Bose–Hubbard model on the simple cubic lattice at fixed chemical potential: moment bootstrap

Each site of the infinite simple cubic lattice holds any number of bosons, n = b†b. A site has 6 neighbours.
H = −Σ_⟨ij⟩ (b_i†b_j + h.c.) + 6 Σ n_i(n_i − 1) − 3 Σ n_i.
Bound e, the lowest energy per site over all particle numbers.

Bounds and proved ranges are rounded outwards (lower ends down, upper ends up). Gaps come from the rounded bounds.

For a first lower bound, dropping (b_i − b_j)†(b_i − b_j) ≥ 0 from every bond leaves 6n(n − 1) − 9n on each site. For n = 0, 1, 2, … this convex function starts 0, −9, −6, 9, so e ≥ −9.

Trial states give the upper bounds −5.281 from a mean-field product with ⟨n⟩ = 1.05 and |⟨b⟩| = 0.91; −5.313 from a product of clusters of 4 sites.

The bootstrap works with the moments of a large periodic lattice's ground state, which stays a ground state when averaged over the space group, complex conjugation and the global phase. Let 1 be a neighbour of site 0, and average over the choices. Then
e = −3⟨n⟩ + 6⟨b†²b²⟩ − 6⟨b₀†b₁⟩.
Minimizing this under constraints that the ground state obeys gives a lower bound. For any operators O, the matrix ⟨O†O′⟩ is positive (positivity), and ⟨[H, O]⟩ = 0 (stationarity). As no O can lower the energy, the matrix G(O, O′) = ½⟨O†[H, O′] + O′†[H, O]⟩ is positive too (stability). For example,
G(b, b) = 3⟨n⟩ − 12⟨b†²b²⟩ + 6⟨b₀†b₁⟩
G(b†, b†) = −3 + 21⟨n⟩ + 12⟨b†²b²⟩ − 6⟨b₀†b₁⟩
G(n, n) = 6⟨b₀†b₁⟩
G(b², b²) = −6⟨b†²b²⟩ − 24⟨b†³b³⟩ + 12⟨b₀†²b₀b₁⟩
G(b†b², b†b²) = −9⟨b†²b²⟩ − 33⟨b†³b³⟩ − 12⟨b†⁴b⁴⟩ + 12⟨b₀†²b₀b₁⟩ + 6⟨b₀†³b₀²b₁⟩
G(b†², b†²) = 12 + 168⟨n⟩ + 150⟨b†²b²⟩ + 24⟨b†³b³⟩ − 24⟨b₀†b₁⟩ − 12⟨b₀†²b₀b₁⟩
G(b, b†b²) = −9⟨b†²b²⟩ − 12⟨b†³b³⟩ + 6⟨b₀†²b₀b₁⟩

The first rung is positivity for the operators 1, b₀², b₀³, and b, b† and n on site 0 and its 6 neighbours. Later rungs add stationarity and stability, which grow with the moments in use, and these groups of operators with their adjoints (not counting any that the first rung has):
hops (12 operators): b_i†b_j, n_j on bonds at site 0
far (36 operators): b within two steps
cubics (62 operators): b_i, n_i b_i, n_i b_j, b_i†b_j² on the hops' bonds
pairs (25 operators): b_i², b_i b_j there
quartics (37 operators): b_i†²b_i², b_i†²b_i b_j, n_i n_j there
integers: ⟨O†(n₀ − m)(n₀ − m − 1)O′⟩ is positive, for m = 0…3 and O of degree 2 or less
Each dual certificate is checked in interval arithmetic. Its residual is controlled by a priori bounds ⟨b†ᵏbᵏ⟩ ≤ 1.8, 1.4, 1.1, 0.96, … for k = 1, 2, …, which follow from G(bᵏ, bᵏ) ≥ 0.

Each row keeps the earlier constraints. Where there was a choice, the first column shows the gap that each candidate would leave, and the best was taken. Gaps to −5.313 are relative to the size of the best trial state's hopping energy, which is 5.02.
gap if added | added | moments | largest matrix | e ≥ | gap | seconds (other candidates excluded)
– | first rung | 9 | 8 | −9.376 | 81% | 0.02
– | stationarity and stability | 15 | 8 | −9.376 | 81% | 0.02
hops 18%, far 81%, cubics 20%, pairs 81%, quartics 60%, integers 73% | hops | 58 | 20 | −6.203 | 18% | 0.06
far 18%, cubics 11%, pairs 13%, quartics 9.7%, integers 18% | quartics | 138 | 57 | −5.798 | 9.7% | 0.2
far 9.6%, cubics 8.0%, pairs 9.5%, integers 8.9% | cubics | 355 | 57 | −5.717 | 8.0% | 0.8
far 6.1%, pairs 8.0%, integers 8.0% | far | 495 | 57 | −5.620 | 6.1% | 2
pairs 6.1%, integers 6.1% | integers | 495 | 57 | −5.617 | 6.1% | 2
– | pairs | 495 | 57 | −5.610 | 5.9% | 2
The last rung has 46 stationarity equations. Its gap is 14% without stability, 11%* without quartics, 9.1% without hops, 8.7% without cubics, 7.9% without far, 6.1% without integers, 6.1% without pairs and 6.0% without stationarity. An asterisk means that the solver stalled short of the optimum, and the entry is the best that was certified with those constraints or some of them.

Some optimal moments of the first and last rungs follow. They are uncertified, and quantities at an optimum use their unrounded values. Extremizing a moment on the last rung, with the energy held below the best trial state's, proves a range for it. A dash marks a first-rung moment that isn't in e.
moment | first rung | last rung | proved range
⟨n⟩ | 1.25 | 1.06 | 0.97 to 1.15
⟨b†²b²⟩ | 0.31 | 0.45 | 0.31 to 0.56
⟨b₀†b₁⟩ | 1.25 | 0.86 | 0.69 to 0.93
⟨n₀n₁⟩ | – | 1.08 | 0.89 to 1.28
⟨b†³b³⟩ | – | 0.080 | 0.038 to 0.114
At the last optimum, G(b, b†b²)² ≤ G(b, b) G(b†b², b†b²) reads 1.34² ≤ 2.89 × 1.64. The bounds leave open whether the density is exactly 1. In all, −5.610 ≤ e ≤ −5.313. Fitted to the last rung's moments, the operator A ≈ b₀ + 1.05n₀b₀ − 0.26 Σ_j b_j + 0.033n₀ Σ_j b_j − 0.085 Σ_j n_j b_j has ⟨A†A⟩ = 0.0023 before rounding, against 1.1 for its first term alone, so its square is a nearly tight constraint.

With stationarity, stability, hops, quartics and cubics added, at other chemical potentials:
coefficient of Σ n | e ≥ | trial state's e | ⟨n⟩
3 | −0.90 | −0.70 | 0.30 to 0.62
0 | −2.91 | −2.55 | 0.62 to 0.95
−6 | −9.32 | −8.85 | 1.14 to 1.47
−9 | −13.70 | −13.18 | 1.41 to 1.73